A metal ion with 8 nuclei, in a field

An electron spin 1/2 has H = 200 Sᶻ + Σ A S·I (model values, MHz) with 1 × ¹H (I = 1/2, A = −3), 6 × ¹⁹F (I = 1/2, A = −5) and 1 × ⁵⁹Co (I = 7/2, A = −30). Bound the lowest energy E at M = Sᶻ + Σ Iᶻ = −9/2, 1/2 and 5/2.

Bounds are rounded outwards (lower ones down, upper ones up), and the pieces' minima and the coefficients in Hψ/ψ are rounded down. Gains and percentages come from the printed bounds.

A star of bonds has no sign problem, so by Perron–Frobenius each group's total spin K is maximal in the lowest state, K = (1/2, 3, 7/2). Give each a piece A S·K + βSᶻ − μm, with m = Sᶻ + Kᶻ. These sum to H − μM if Σβ = 200 + 2μ, and then E ≥ μM + the sum of their minima. Their lower Breit–Rabi levels are −A/4 − μm − ½√(A²(K+½)² + 2Aβm + β²), or AK/2 ± β/2 − μm in the stretched states m = ±(K+½). With μ = 0, β = (0, 200, 0) gives E ≥ −0.750 − 107.500 − 52.500 = −160.75 at every M.

Barta's bound is E ≥ min Hψ/ψ for any ψ > 0, with the off-diagonal elements made negative. View a group as 2K qubits with n up, and take ψ = Π zⁿ. To the diagonal energy, flip-flops add −Σ|A|z(2K − n)/2 with the electron up, and −Σ|A|n/(2z) with it down.

M = −9/2. The basis state Sᶻ = −1/2, Kᶻ = (1/2, −1, −7/2) gives E ≤ −(200 − 3×1/2 + 5×1 + 30×7/2)/2 = −154.25. With μ = 2.34 the minima are:
  A = −3, β = 30, at m = 0: 0.75 − ½√(3² + 30²) ≥ −14.325
  A = −5, β = 152.68, at m = −3/2: 1.25 + 3.51 − ½√(17.5² + 2290.2 + 152.68²) ≥ −75.720
  A = −30, β = 22, at m = −4 (stretched): −52.5 − 11 + 9.36 ≥ −54.140
So E ≥ −14.325 − 75.720 − 54.140 − 10.53 = −154.715. With z = (19.47, 11.19, 1.179), Hψ/ψ is at least:
  electron up, Σn = 2: −160.1 + 27.705n₁ + 25.475n₂ + 2.685n₃, least at (0, 0, 2): −154.73
  electron down, Σn = 3: −160.75 + 1.422n₁ + 2.276n₂ + 2.277n₃, least at (1, 2, 0): −154.776
So E ≥ −154.776 by Barta. Diagonalizing 12 states certifies [−154.60138, −154.60137], with ⟨Kᶻ⟩ ≈ (0.49, −1.01, −3.48).

M = 1/2. The basis state Sᶻ = −1/2, Kᶻ = (1/2, 3, −5/2) gives E ≤ −(200 − 3×1/2 − 5×3 + 30×5/2)/2 = −129.25. With μ = 9.5 the minima are:
  A = −3, β = 11, at m = 0: 0.75 − ½√(3² + 11²) ≥ −4.951
  A = −5, β = 48, at m = 5/2: 1.25 − 23.75 − ½√(17.5² − 1200 + 48²) ≥ −41.277
  A = −30, β = 160, at m = −2: 7.5 + 19 − ½√(120² + 19200 + 160²) ≥ −95.156
So E ≥ −4.951 − 41.277 − 95.156 + 4.75 = −136.634. With z = (17.7, 11, 2.67), Hψ/ψ is at least:
  electron up, Σn = 7: −311.15 + 25.05n₁ + 25n₂ + 25.05n₃, least at (1, 6, 0): −136.1
  electron down, Σn = 8: −160.75 + 1.415n₁ + 2.272n₂ + 9.382n₃, least at (1, 6, 1): −136.321
So E ≥ −136.321 by Barta. Diagonalizing 27 states certifies [−135.2242, −135.2241], with ⟨Kᶻ⟩ ≈ (0.50, 2.98, −2.50).

M = 5/2. The basis state Sᶻ = −1/2, Kᶻ = (1/2, 3, −1/2) gives E ≤ −(200 − 3×1/2 − 5×3 + 30×1/2)/2 = −99.25. With μ = 11.8 the minima are:
  A = −3, β = 13.6, at m = 0: 0.75 − ½√(3² + 13.6²) ≥ −6.214
  A = −5, β = 32, at m = 5/2: 1.25 − 29.5 − ½√(17.5² − 800 + 32²) ≥ −39.764
  A = −30, β = 178, at m = 0: 7.5 − ½√(120² + 178²) ≥ −99.836
So E ≥ −6.214 − 39.764 − 99.836 + 29.5 = −116.314. With z = (21.59, 13.35, 3.059), Hψ/ψ is at least:
  electron up, Σn = 9: −393.08 + 30.885n₁ + 30.875n₂ + 30.885n₃, least at (1, 6, 2): −115.175
  electron down, Σn = 10: −160.75 + 1.43n₁ + 2.312n₂ + 10.096n₃, least at (1, 6, 3): −115.16
So E ≥ −115.175 by Barta. Diagonalizing 20 states certifies [−114.4793, −114.4792], with ⟨Kᶻ⟩ ≈ (0.50, 2.97, −0.53).

Each bound's distance from the upper end of E's enclosure, relative to that end's gain below the basis state. The last two bounds optimize a log ψ that is quadratic in the n's:
M | gain | pieces | Barta | quadratic, lower | quadratic, upper
−9/2 | 0.35137 | 32% | 50% | −154.6024 (0.29%) | −154.60106 (0.088%)
1/2 | 5.9741 | 24% | 18% | −135.61 (6.5%) | −135.2235 (0.010%)
5/2 | 15.2292 | 12% | 4.6% | −114.66 (1.2%) | −114.4790 (<0.01%)